Two-dimensional H at 0.2 bohr from a hard wall, in an electric field of 4: a moment bootstrap for the energy, and which identities to add

An electron moves in the xz plane at distance r from a nucleus of charge 1 fixed at the origin. An electric field of 4 is parallel to z. A hard wall confines it to z ≥ −0.2. E is the ground-state energy. In atomic units
  H = −∇²/2 + V, with V = 4z − 1/r.
A large variational calculation gives E ≈ 2.12507 (computed). The task is to prove a lower bound without a basis set.

The configurations are |z| ≤ r with z ≥ −0.2. The lowest state is unique and has no nodes, so it is a function of r and z. With Δ = ∇²,
  |∇r|² = 1, |∇z|² = 1, ∇r·∇z = z/r, Δr = 1/r, Δz = 0.

Let ψ be the lowest state, ⟨X⟩ the mean of X with weight |ψ|², and g = ∇ ln ψ. For any function f, ⟨f(H − E)⟩ = 0, which after integrating by parts reads
  ⟨f|g|²/2 + f(V − E) − Δf/4⟩ = 0.
For any vector field Y, integrating by parts gives
  ⟨Y·g + div Y/2⟩ = 0,
where div(h∇v) = ∇h·∇v + hΔv. Here Y and ∇f must stay bounded near the charges, have no jumps, and grow at most like a power, so that no boundary term is left. The bootstrap keeps a few of these identities, forgets that they come from a wave function, and allows any probability distribution of the configuration and of g that satisfies them. The bound is the lowest energy of any allowed distribution. An identity that this distribution already satisfies can't improve it alone. One that it violates may not either, if other distributions tie with it. To prove a bound, add the identities with multipliers, so that f and Y become sums. Completing the square in g gives
  ⟨f(V − E) − Δf/4 + div Y/2 − |Y|²/(2f)⟩ ≤ 0, provided that f ≥ 0.
So if the function in these brackets is nowhere negative with E₀ in place of E, then (E − E₀)⟨f⟩ ≥ 0, and E ≥ E₀. “Proved” means that this was verified rigorously for all configurations by Bernstein subdivision. Proved bounds are rounded down, and the gaps and their percentages come from the bounds and E as printed. Limits are for ε → 0⁺, and a vanishing probability can still add to a mean that is large there. The distributions are rounded, so they meet even the kept identities only to within about 3% of their terms.

Each round scans a list of 28 simple identities for single additions, taking each f with its matching Y. It also looks for groups, by adding all the identities up to some degree and, if they gain, dropping the least useful in turn. It sets aside additions that gain too little, are numerically doubtful, or would bring more than 6 new identities or 17 in all. Of the rest it keeps the one with the largest estimate of ln(old gap/new gap)/(n + 1), even if another has a better bound. Here n is the number of identities added, and the gap is to the computed E. Any other additions shown are picked afterwards, and only if their bounds are worse and don't nearly tie. The tests on the distributions also come afterwards, and play no part in the choice.

Start with (1) and (2):
  (1) f = 1: ⟨|g|²⟩/2 + 4⟨z⟩ − ⟨1/r⟩ − E = 0.
  (2) Y = ∇r: ⟨∇r·g⟩ + ⟨1/r⟩/2 = 0.
With f = 1 and Y = 2∇r, E ≥ −2.8 is proved, which leaves a gap of 4.9 to the computed E.
The allowed distribution with the lowest energy is about this one (computed), which no wave function has:
  probability 0.72 at r = 0.2, z = −0.2 (at the wall, along −z), with g = −2∇r
  probability 0.28 at r = 0.7, z = −0.2 (at the wall, at 107° to +z), with g = −2∇r

Round 1. Some of the candidate identities, tested on this distribution with E = −2.8:
  (3) f = z: ⟨z|g|²⟩/2 + 4⟨z²⟩ − ⟨z/r⟩ − E⟨z⟩ = 0.
    Here the left side is −0.400 + 0.160 + 0.800 − 0.560 ≈ 0.000.
  (4) Y = z∇r: ⟨z∇r·g⟩ + ⟨z/r⟩ = 0.
    Here the left side is 0.400 − 0.800 ≈ −0.400.
  (5) Y = ∇z: ⟨∇z·g⟩ = 0.
    Here the left side is 1.60.
  (6) Y = z∇z: ⟨z∇z·g⟩ + 1/2 = 0.
    Here the left side is −0.320 + 0.500 ≈ 0.180.
Adding identities to those kept so far would give (computed):
  (3) and (4): no gain (meaning under about 1% of what is left to gain)
  (5): no gain
  (3), (4), (5) and (6): E ≥ −1.3
Keep (3), (4), (5) and (6). Leaving one of them out would give, for example (computed):
  (3), (4) and (5) alone: E ≥ −2.6
  (3), (5) and (6) alone: E ≥ −1.8
With f = 1 + 4z and Y = (2 + 6z)∇r + (1.31 + 5z)∇z, E ≥ −1.4 is proved, which leaves a gap of 3.5.

Round 2. Some of the candidate identities:
  (7) f = r: ⟨r|g|²⟩/2 − ⟨1/r⟩/4 − 1 + 4⟨rz⟩ − E⟨r⟩ = 0.
  (8) Y = r∇r: ⟨r∇r·g⟩ + 1 = 0.
  (9) f = z²: ⟨z²|g|²⟩/2 − 1/2 − ⟨z²/r⟩ + 4⟨z³⟩ − E⟨z²⟩ = 0.
  (10) Y = z²∇r: ⟨z²∇r·g⟩ + 3⟨z²/r⟩/2 = 0.
  (11) f = rz: ⟨rz|g|²⟩/2 − 3⟨z/r⟩/4 − ⟨z⟩ + 4⟨rz²⟩ − E⟨rz⟩ = 0.
  (12) Y = rz∇r: ⟨rz∇r·g⟩ + 3⟨z⟩/2 = 0.
  (13) f = r²: ⟨r²|g|²⟩/2 − 1 − ⟨r⟩ + 4⟨r²z⟩ − E⟨r²⟩ = 0.
  (14) Y = r²∇r: ⟨r²∇r·g⟩ + 3⟨r⟩/2 = 0.
Adding identities to those kept so far would give (computed):
  (7) and (8): no gain
  (9) and (10): E ≥ −0.6
  (11) and (12): no gain
  (13) and (14): no gain
Keep (9) and (10). Leaving one of them out would give, for example (computed):
  (9) alone: no gain
With f = 1 + 3.8z + 0.3z² and Y = (2 + 6z + 5z²)∇r + (1.1 + 4.6z)∇z, E ≥ −0.7 is proved, which leaves a gap of 2.8.

Round 3. Some of the candidate identities:
  (15) f = r³: ⟨r³|g|²⟩/2 − 9⟨r⟩/4 − ⟨r²⟩ + 4⟨r³z⟩ − E⟨r³⟩ = 0.
  (16) Y = r³∇r: ⟨r³∇r·g⟩ + 2⟨r²⟩ = 0.
  (17) f = z³: ⟨z³|g|²⟩/2 − 3⟨z⟩/2 − ⟨z³/r⟩ + 4⟨z⁴⟩ − E⟨z³⟩ = 0.
  (18) Y = z³∇r: ⟨z³∇r·g⟩ + 2⟨z³/r⟩ = 0.
Adding identities to those kept so far would give (computed):
  (15) and (16): no gain
  (17) and (18): E ≥ 0.38
  (11) and (12): no gain
  (7) and (8): no gain
Keep (17) and (18). Leaving one of them out would give, for example (computed):
  (17) alone: E ≥ 0.14
With f = 1 + 2.88z − 5.4z² + 3z³ and Y = (2.002 + 3.5z − 5z² + 2.4z³)∇r + (0.15 − 0.2z)∇z, E ≥ 0.34 is proved, which leaves a gap of 1.8.
One more round was tried, but did not end in a better proved bound.

With 10 identities, the gap is 36% of the first one.